Sharing the kinetic energy among the terms of the potential 4√r + 0.25r³ + r⁴

In the continuum in three dimensions, H = −∇² + V(r) (ħ = 1, mass ½), with V(r) = 4√r + 0.25r³ + r⁴. Bound the lowest level E for ℓ = 0, ℓ = 1 and ℓ = 3 by splitting H into three one-term problems. Errors, in brackets, are relative to the kinetic energy.

Bounds are rounded outwards (lower ones down, upper ones up), and the scaled levels ε are rounded down. Errors come from the printed numbers.

Give each term a share x of T = −∇². The lowest level of a sum is at least the sum of the lowest levels, which by scaling are 4^(4/5) x^(1/5) ε for 4√r, 0.25^(2/5) x^(3/5) ε for 0.25r³ and x^(2/3) ε for r⁴. Each ε is the level for coefficients of unit size. It depends on λ, where the centrifugal term is (λ² − ¼)/r². Validated node counts bound ε from below. The best shares make ⟨T⟩ equal in the pieces' own ground states. Next, λ²/r² can have its own shares y, so that a piece's kinetic part is proportional to x(−d²/dr² − 1/(4r²)) + yλ²/r², and its own λ is λ√(y/x). The best y make the pieces agree on ⟨1/r²⟩ too. Moments are uncertified, as is a piece's slack, which is its energy in the true state minus its lowest level. Errors are measured from the middle of the true level's interval.

For ℓ = 0, λ = 0.5, and the true level has 7.61239 < E < 7.61240, ⟨T⟩ ≈ 3.00 and ⟨1/r²⟩ ≈ 3.89. With ε = 1.83339, 3.45056 and 3.79967, equal shares give 4.461 + 1.025 + 1.827, or E ≥ 7.31 (10%), and ⟨T⟩ ≈ 2.68, 1.85 and 3.65. Shares 0.291, 0.0999 and 0.6091 give 4.3419 + 0.4975 + 2.7303, or E ≥ 7.569 (1.4%), with ⟨T⟩ ≈ 2.98, 2.99 and 2.99, and ⟨1/r²⟩ ≈ 4.54, 3.76 and 3.61. With both kinds of share:
term | x | y | own λ | ε | level | ⟨1/r²⟩ | share of slack
4√r | 0.24 | 0.39 | 0.63738 | 1.90781 | 4.3474 | 3.92 | 76%
0.25r³ | 0.1 | 0.0916 | 0.47854 | 3.39466 | 0.4897 | 3.92 | 1%
r⁴ | 0.66 | 0.5184 | 0.44313 | 3.6267 | 2.7492 | 3.92 | 23%
This sums to E ≥ 7.586 (0.88%), so y removes 39% of the error. The radial function exp(−½(r/b)²) has ⟨H⟩ ≈ 1.5/b² + 4.1482√b + 0.56419b³ + 3.75b⁴. At b = 0.705 that is 3.0180 + 3.4830 + 0.1977 + 0.9264, so E ≤ 7.626 (0.45%). The radial function exp(−½(r/b)^2.2) has ⟨H⟩ ≈ 1.75163/b² + 4.01199√b + 0.443577b³ + 2.67513b⁴. At b = 0.764 that is 3.00093 + 3.50676 + 0.19781 + 0.91142, so E ≤ 7.6170 (0.15%).

For ℓ = 1, λ = 1.5, and the true level has 11.59247 < E < 11.59248, ⟨T⟩ ≈ 5.32 and ⟨1/r²⟩ ≈ 1.37. With ε = 2.30049, 6.19185 and 7.10844, equal shares give 5.598 + 1.840 + 3.417, or E ≥ 10.85 (14%), and ⟨T⟩ ≈ 3.36, 3.31 and 6.83. Shares 0.188, 0.102 and 0.71 give 4.9923 + 0.9040 + 5.6574, or E ≥ 11.553 (0.74%), with ⟨T⟩ ≈ 5.31, 5.32 and 5.31, and ⟨1/r²⟩ ≈ 1.54, 1.36 and 1.32. With both kinds of share:
term | x | y | own λ | ε | level | ⟨1/r²⟩
4√r | 0.13 | 0.234 | 2.0125 | 2.49299 | 5.0252 | 1.37
0.25r³ | 0.1 | 0.101 | 1.5075 | 6.21325 | 0.8964 | 1.37
r⁴ | 0.77 | 0.665 | 1.3940 | 6.73574 | 5.6586 | 1.37
This sums to E ≥ 11.580 (0.23%), so y removes 68% of the error. The radial function r exp(−½(r/b)^2.2) has ⟨H⟩ ≈ 3.023014/b² + 4.63182√b + 0.843757b³ + 5.8655b⁴. At b = 0.753 that is 5.33151 + 4.01929 + 0.36025 + 1.88575, so E ≤ 11.5968 (0.081%).

For ℓ = 3, λ = 3.5, and the true level has 20.31503 < E < 20.31504, ⟨T⟩ ≈ 10.7 and ⟨1/r²⟩ ≈ 0.660. With ε = 2.95445, 12.2734 and 14.9234, equal shares give 7.19 + 3.65 + 7.17, or E ≥ 18.0 (22%), and ⟨T⟩ ≈ 4.31, 6.56 and 14.3. Shares 0.107, 0.0974 and 0.7956 give 5.7280 + 1.7429 + 12.8134, or E ≥ 20.284 (0.29%), with ⟨T⟩ ≈ 10.7, 10.7 and 10.7, and ⟨1/r²⟩ ≈ 0.712, 0.666 and 0.653. With both kinds of share:
term | x | y | own λ | ε | level | ⟨1/r²⟩
4√r | 0.059 | 0.123 | 5.0535 | 3.34263 | 5.75316 | 0.660
0.25r³ | 0.092 | 0.099 | 3.6307 | 12.6925 | 1.74179 | 0.660
r⁴ | 0.849 | 0.778 | 3.3505 | 14.2932 | 12.81547 | 0.661
This sums to E ≥ 20.3104 (0.043%), so y removes 85% of the error. The radial function r³ exp(−½(r/b)^2.3) has ⟨H⟩ ≈ 6.29437/b² + 5.26282√b + 1.55381b³ + 12.449142b⁴. At b = 0.765 that is 10.75547 + 4.60309 + 0.69564 + 4.26369, so E ≤ 20.3179 (0.027%).